Spin-3/2 Ising model on the bcc lattice, with J₁, h and D

The infinite bcc lattice consists of the integer points (x, y, z) with all three coordinates even or all odd, with metric R² = x² + y² + z². Each site has a doubled spin S = ±1 or ±3, and H = Σ J SᵢSⱼ + Σ D Sᵢ² − Σ h Sᵢ, counting each pair once, with couplings labelled by symmetry class.

class | R² | example | pairs per site
1 | 3 | (0,0,0) to (1,1,1) | 4

Bound the ground-state energy per site, E₀, for (J₁, h, D) = (3, 49, 6), (4, 1, 1) and (−3, 1, 1).

With spatial averages M = ⟨S⟩, Q = ⟨S²⟩ and C = ⟨SᵢSⱼ⟩, the energy per site is E = 4J₁C₁ − hM + DQ. An inequality that holds in every state of a small cluster can be averaged over all the cluster's symmetry images. That makes it a linear constraint on these moments in any configuration, periodic or not. Below, a, b, c, … are the values on a cluster's sites, in order, and brackets give the classes of their pairs. Each step adds a constraint that the last optimum violates, and minimizes E again. The steps were picked from a wider search, with the final certificate known.

For (3, 49, 6), E = −49M + 6Q + 12C₁. Term by term, E ≥ −249 at the moments (M, Q, C₁) = (3, 1, −9).
On the site a (0,0,0), ⟨(a−2)²⟩ = 4 − 4M + Q ≥ 1, as the sum is odd, so L₁ = 3 − 4M + Q ≥ 0. It was −8 at the last optimum; now linear programming gives E ≥ −201 at (3, 9, −9).
On (0,0,0), (1,1,1) [in class 1], (a+b−3)² ≥ 1 gives L₂ = 4 − 6M + Q + C₁ ≥ 0. It was −14; now E ≥ −260/3 at (2/3, 9, −9).
On the sites of L₂, (a+b−1)² ≥ 1 gives L₃ = −2M + Q + C₁ ≥ 0. It was −4/3; now E ≥ −79 at (1, 9, −7).
On the sites of L₂, −3a − 3b + ab ≥ −9 in all 4² states, so L₄ = 9 − 6M + C₁ ≥ 0. It was −4; now E ≥ −55 at (1, 5, −3).
The certificate is E + 55 = (1/4)L₂ + (23/4)L₃ + 6L₄, in which no term is negative. From above, a search of periodic cells suggests S = +3 where x ≡ 0 mod 2; otherwise S = −1 (2-site cell). Per cell SᵢSⱼ sums to −24 over 8 pairs, which matches the optimum, so E₀ = −55.
Relative to the ordering energy (a uniformly random configuration’s energy minus this one’s), 30 + 55 = 85, the gap went 228%, 172%, 37%, 28%, 0, and dropping one constraint reopens it to 0.59% (L₂), 27% (L₃) or 28% (L₄). For general couplings the multipliers are (h + 4D − 24J₁)/4 on L₂, (24J₁ − h)/4 on L₃ and 4J₁ − D on L₄. Varying h alone, the proof holds for 48 ≤ h ≤ 72. Below 48 the structure is beaten by S = −3 where x ≡ 0 mod 2; otherwise S = +3 (2-site cell), with moments (0, 9, −9).

For (4, 1, 1), E = −M + Q + 16C₁. With L₁ to L₄, E ≥ −138 at (−3, 3, −9).
On the sites of L₂, (a+b+1)² ≥ 1 gives L₅ = 2M + Q + C₁ ≥ 0. It was −12; now E ≥ −135 at (0, 9, −9).
The certificate is E + 135 = (3/4)L₃ + (1/4)L₅ + 15(9 + C₁). Take S = −3 where x ≡ 0 mod 2; otherwise S = +3 (2-site cell). Per cell SᵢSⱼ sums to −72 over 8 pairs, which matches the optimum, so E₀ = −135.
Relative to the ordering energy, 5 + 135 = 140, the gap went 2.1%, 0, and dropping one constraint reopens it to 2.1% (L₅). Dropping just L₃ costs nothing. The simpler choice of S = +3 everywhere has moments (3, 9, 9), so the certificate's nonzero terms are L₃ = 12, L₅ = 24 and 9 + C₁ = 18, and it lies (3/4)·12 + (1/4)·24 + 15·18 = 285 above the lower bound.

For (−3, 1, 1), E = −M + Q − 12C₁. With L₁ to L₅, E ≥ −108 at (1, 1, 9).
On the sites of L₂, (b−a+1)² ≥ 1 gives L₆ = Q − C₁ ≥ 0. It was −8; now E ≥ −102 at (3, 9, 9).
The certificate is E + 102 = L₆ + (3 − M) + 11(9 − C₁). Take S = +3 everywhere. Per cell SᵢSⱼ sums to 36 over 4 pairs, which matches the optimum, so E₀ = −102.
Relative to the ordering energy, 5 + 102 = 107, the gap went 5.6%, 0, and dropping one constraint reopens it to 5.6% (L₆). For general couplings the multipliers are D on L₆, h on (3 − M) and −4J₁ − D on (9 − C₁). Varying h alone, the proof holds for h ≥ 0.

The searches whose results were kept took 0.2 s.